Weighted clusters for the spin-1/2 XY model on the star lattice, J = (1, 0.5), Δ = 0

Spins 1/2 sit on the infinite star lattice (3.12²). Its 2D cell has six sites (A1 to A6), and A6(0,−1) is A6 shifted by (0,−1) cells. Each cell's nine bonds form two symmetry classes:
class 1, J₁ = 1: A1–A2, A1–A3, A2–A3, A4–A5, A4–A6, A5–A6 (making triangles)
class 2, J₂ = 0.5: A1–A6(0,−1), A2–A4, A3–A5(−1,0) (making dimers)
H = Σ J (SˣᵢSˣⱼ + SʸᵢSʸⱼ + Δ SᶻᵢSᶻⱼ) counts each bond once, with Δ = 0 and ħ = 1. Bound the ground-state energy per site, e.

Bounds are rounded outwards (lower ones down, upper ones up). Gaps and percentages come from the printed numbers.

Let t₁, t₂ be the means of ⟨SˣSˣ + SʸSʸ⟩ over each class and z₁, z₂ those of ⟨SᶻSᶻ⟩ over each class. Then e = t₁ + 0.25 t₂. One bond splits by its total Sᶻ, with levels −0.5, 0.5, 0 in class 1; −0.25, 0.25, 0 in class 2. Term by term, e ≥ −0.5 − (1/2) × 0.25 = −0.6250.

Any state bounds e from above. These repeat a unit along the given cell vectors, perhaps with commuting or disjoint gates on top, so that interval arithmetic can evaluate them on the infinite lattice.
optimized unit | repeated by | e ≤
six unentangled spins | (1,0) (0,1) | −0.1875 + 10⁻⁶
six spins with 9 commuting gates exp(−iθSᶻSᶻ), one a bond, in local axes | (1,0) (0,1) | −0.2131
one 12-site cluster | (1,0) (1,−2) | −0.2200
two 12-site clusters joined by six 4-site gates | (2,−4) (1,0) | −0.2256

For Anderson's cluster bound, spread one cell's total couplings, 6 for t₁, 1.5 for t₂, 0 for z₁ and 0 for z₂, over the matching terms in a cluster, to make an operator W. Averaged over its symmetry copies, ⟨W⟩ = 6e in the ground state, so e ≥ λ/6 for its lowest eigenvalue λ. The weights can be tuned, and other terms added with weights that cancel over equivalent places, since neither changes that average. These are six of 39 clusters tried with tuned weights, each the best trade-off of bound and simplicity in its size range, except V, picked as a weaker contrast:
I, A1 with two of its three neighbours and two further sites: A1, A2, A3, A4, A5(−1,0)
II, a class-2 bond with its four neighbours and one further site: A1, A6(0,−1), A3, A2, A4(0,−1), A5(0,−1), A4
III, A1 with two of its three neighbours and six further sites: A1, A2, A3, A4, A5(−1,0), A5, A4(−1,0), A6, A6(−1,0)
IV, a class-1 triangle with its three neighbours and six further sites: A1, A2, A3, A4, A5(−1,0), A6(0,−1), A5, A6, A4(−1,0), A4(0,−1), A5(0,−1), A6(−1,0)
V, a dodecagon: A1, A2, A4, A5, A3(1,0), A1(1,0), A6(1,−1), A4(1,−1), A2(1,−1), A3(1,−1), A5(0,−1), A6(0,−1)
VI, A1 with its three neighbours and ten further sites: A1, A6(0,−1), A2, A3, A4(0,−1), A5(0,−1), A4, A5(−1,0), A5, A4(−1,0), A6, A6(−1,0), A2(0,−1), A3(1,−1)

The table has certified lower bounds on e, with the number of free weights in brackets. The gap is from a row's best bound to the best trial state's energy, relative to that energy's magnitude, 0.2256.
cluster | sites | bonds by class | equal weights | tuned weights | added pair terms | added four-site terms | gap | seconds
I | 5 | 3+2 | −0.2558 | −0.2516 (2) | −0.2516 (4) | −0.2516 (7) | 12% | 0.1
II | 7 | 6+2 | −0.2624 | −0.2435 (12) | −0.2417 (26) | −0.2413 (148) | 7.0% | 0.6
III | 9 | 9+2 | −0.2668 | −0.2415 (8) | −0.2396 (18) | not run | 6.2% | 0.5
IV | 12 | 12+3 | −0.2688 | −0.2383 (4) | −0.2383 (6) | not run | 5.6% | 1
V | 12 | 6+6 | −0.5079 | none free | none free | none free | 125% | 0.5
VI | 14 | 12+5 | −0.2570 | −0.2369 (16) | −0.2362 (64) | not run | 4.7% | 29
On VI, tuned weights close 64% of the gap from −0.2570 and added pair terms 2.2%. The 9 sites of III beat the 12 of V by 0.2683.

Number the sites of IV from 1 to 12. Each row's terms share its weight evenly.
for | terms | equal weight | mean in a ground state of that W | tuned weight
t₁ | 1–2, 1–3, 2–3 | 1.5 | −0.116 | 3.32
t₁ | 4–7, 4–8, 5–9, 5–12, 6–10, 6–11 | 3 | 0.000 | 1.95
t₁ | 7–8, 9–12, 10–11 | 1.5 | −0.500 | 0.73
t₂ | 1–6, 2–4, 3–5 | 1.5 | −0.459 | 1.5
z₁ | 1–2, 1–3, 2–3 | 0 | −0.024 | 0.1
z₁ | 4–7, 4–8, 5–9, 5–12, 6–10, 6–11 | 0 | 0.000 | 0.08
z₁ | 7–8, 9–12, 10–11 | 0 | −0.250 | −0.18
z₂ | 1–6, 2–4, 3–5 | 0 | −0.210 | 0
Equal weights let t₁ be −0.500 on 7–8 but 0.000 on the equivalent 4–7. Tuning gives these two terms the weights 0.24 and 0.33, and both means become −0.151 in a mixture of the tuned W's lowest states. For total Sᶻ = 0, 1, 2, 3, 4, W's lowest levels are −1.4297, −1.4172, −1.3927, −1.3416, −1.0586, and no other sector goes below the least of them. With these rounded weights, interval Cholesky factorization proves W ≥ −1.4297, so e ≥ −0.2383.

The best lower bound is the table's entry for VI with added pair terms, whose certificate isn't printed. So −0.2362 ≤ e ≤ −0.2256, which is 0.0381 to 0.0487 below the unentangled state's −0.1875. Diagonalizing 12 sites with periods (1,0) (1,−2) gives an uncertified −0.2408, which the lower bound rules out for the infinite lattice.
uncertified mean | optimum of cluster VI | best trial state | difference × coefficient in e
t₁ | −0.1504 | −0.1494 | 0.0010
t₂ | −0.3430 | −0.3050 | 0.0095
z₁ | −0.0575 | −0.0580 | 0.0000
z₂ | −0.1305 | −0.1072 | 0.0000
The last column adds up to 0.0105, which differs from cluster VI's gap of 0.0106 owing to rounding.

Retuning cluster IV, without added terms, at other values of Δ gives these bounds, beside its uncertified means:
Δ | e ≥ | t₁ | t₂ | z₁ | z₂
−0.6 | −0.1997 | −0.12 | −0.38 | 0.02 | −0.13
−0.4 | −0.2073 | −0.13 | −0.38 | −0.02 | −0.14
−0.2 | −0.2210 | −0.14 | −0.37 | −0.05 | −0.14
0.2 | −0.2577 | −0.15 | −0.33 | −0.07 | −0.14
0.4 | −0.2784 | −0.16 | −0.32 | −0.07 | −0.14
0.8 | −0.3222 | −0.15 | −0.31 | −0.08 | −0.15
Used as a trial state at another Δ, the original ground state has energy e + (z₁ + 0.25 z₂)(Δ), which can't be below that row's bound. Since e ≤ −0.2256, Δ = 0.8 gives z₁ + 0.25 z₂ ≥ (−0.3222 + 0.2256)/0.8 ≥ −0.121 and Δ = −0.4 gives z₁ + 0.25 z₂ ≤ (−0.2073 + 0.2256)/(−0.4) ≤ −0.045.